Electron capture from hydrogen (n = 1) into Ar¹⁷⁺ (n = 12)

An electron in ℝ³ has H = −½Δ − 18/r_A − 1/r_B in atomic units, with A and B fixed R apart. In ξ = (r_A+r_B)/R and η = (r_B−r_A)/R, the level 12oσ of ArH¹⁸⁺ has axial angular momentum m = 0, no node in ξ and 11 nodes in η, and 13qσ has one more in η (the names are those of the united atom). How close do their energies E come for 20 ≤ R ≤ 30?

Bounds are rounded outwards (lower ones down, upper ones up). Percentages and the tables' bounds on the gap come from the printed numbers.

A's n = 12 parabolic state with n₁ = 0, n₂ = 11 has E ≈ −9/8 − 1/R − 11/R² − 1166/(9R³), and B's n = 1 state with n₂ = 0 has E ≈ −1/2 − 18/R. To order 1/R these uncertified curves meet at 17/(5/8) = 27.2, and with all their terms at 26.2. Their combinations have 11 + 0 = 11 or 12 nodes in η.

With E = −2p²/R², 2r_Ar_B(H−E) is the sum of X = −∂(ξ²−1)∂ + p²(ξ²−1) − 19Rξ on ξ > 1 and Y = −∂(1−η²)∂ + p²(1−η²) − 17Rη on |η| < 1. Both levels use X's lowest eigenvalue α, with Y's twelfth or 13th β. Those never coincide, so 12oσ and 13qσ can't cross. As α + β grows with p and vanishes at a level, the level is above a trial energy exactly when α + β > 0 there. On Laguerre and Legendre series, X and Y are diagonal plus a sum of squares. Dropping the squares beyond a cut gives exact floors under α and β, and zeroing the coefficients beyond it gives ceilings.
At R = 25.992 and p = 20.085, 12oσ has α ≤ −467.154 and β ≤ 467.133, so α + β ≤ −0.021, and 13qσ has α ≥ −467.16 and β ≥ 467.18, so α + β ≥ 0.02. In Y, 403.4(1−η²) − 441.9η crests at η = −0.55 with the value 524.4, 57.3 above 12oσ's β ≈ 467.1, so the electron has to tunnel from B to A.

At 25.992, cuts at N Laguerre and L Legendre terms give:
N | L | 12oσ | 13qσ | apart by at least | time
3 | 26 | [−2.52, −1.19] | [−1.99, −1.08] | overlap | 20 ms
3 | 29 | [−1.44, −1.19] | [−1.22, −1.15] | overlap | 20 ms
3 | 32 | [−1.210, −1.194] | [−1.200, −1.189] | overlap | 20 ms
3 | 35 | [−1.1996, −1.1943] | [−1.1957, −1.1938] | overlap | 20 ms
4 | 38 | [−1.194466, −1.194436] | [−1.194008, −1.193978] | 0.000428 | 20 ms
5 | 38 | [−1.194441, −1.194437] | [−1.193983, −1.193979] | 0.000454 | 20 ms

From 20 to 30 the two trade places. The last column has each one's probability (uncertified) of being on B's side of the crest in Y's potential.
R | 12oσ | 13qσ | gap ≤ | on B
20 | [−1.41, −1.40] | [−1.25, −1.24] | 0.17 | 0.98, 0.04
25.95 | [−1.1954, −1.1953] | [−1.1944, −1.1943] | 0.0011 | 0.94, 0.06
25.97 | [−1.19490, −1.19489] | [−1.19423, −1.19422] | 0.00068 | 0.86, 0.14
25.992 | [−1.1944378, −1.1944377] | [−1.1939804, −1.1939803] | 0.000458 | 0.49, 0.51
26.01 | [−1.19423, −1.19422] | [−1.19363, −1.19362] | 0.00061 | 0.17, 0.83
26.05 | [−1.1940, −1.1939] | [−1.1927, −1.1926] | 0.0014 | 0.03, 0.97
30 | [−1.179, −1.178] | [−1.101, −1.100] | 0.079 | <0.01, >0.99

A table says nothing between its rows, but the product RE falls as R grows, by the virial theorem. So on a stretch [x, y] the gap is at least (y × 13qσ's floor at y − x × 12oσ's ceiling at x)/y. For instance,
on [28.3, 30], (28.3×1.184 − 30×1.101)/30 ≥ 0.0159;
on [27.32, 28.3], (27.32×1.188 − 28.3×1.138)/28.3 ≥ 0.00886;
on [26.76, 27.32], (26.76×1.19 − 27.32×1.161)/27.32 ≥ 0.00460;
on [25.9942, 25.9984], (25.9942×1.1944 − 25.9984×1.19387)/25.9984 ≥ 0.000337;
on [25.9901, 25.9942], (25.9901×1.19446 − 25.9942×1.19395)/25.9942 ≥ 0.000321;
on [25.9858, 25.9901], (25.9858×1.19454 − 25.9901×1.19401)/25.9901 ≥ 0.000332;
on [20.2, 22.9], (20.2×1.395 − 22.9×1.215)/22.9 ≥ 0.0155;
on [20, 20.2], (20×1.4 − 20.2×1.25)/20.2 ≥ 0.136.
29 stretches prove a gap of at least 0.000300, 44 stretches (1.2 s) prove 0.000420, and 78 stretches (2.2 s) prove 0.000450. So the least gap is in [0.000450, 0.000458], which fixes it to 1.8%; its top end is 0.092% of hydrogen's n = 1 binding energy.

The slopes of the two series differ by 17/R² − 22/R³ − 389/R⁴ = 0.0230 at R = 26.0. With that, Landau–Zener theory (no bound) gives even odds of capture in one passage at the radial speed π(0.000458)²/(2 ln 2 × 0.0230) = 2.1×10⁻⁵.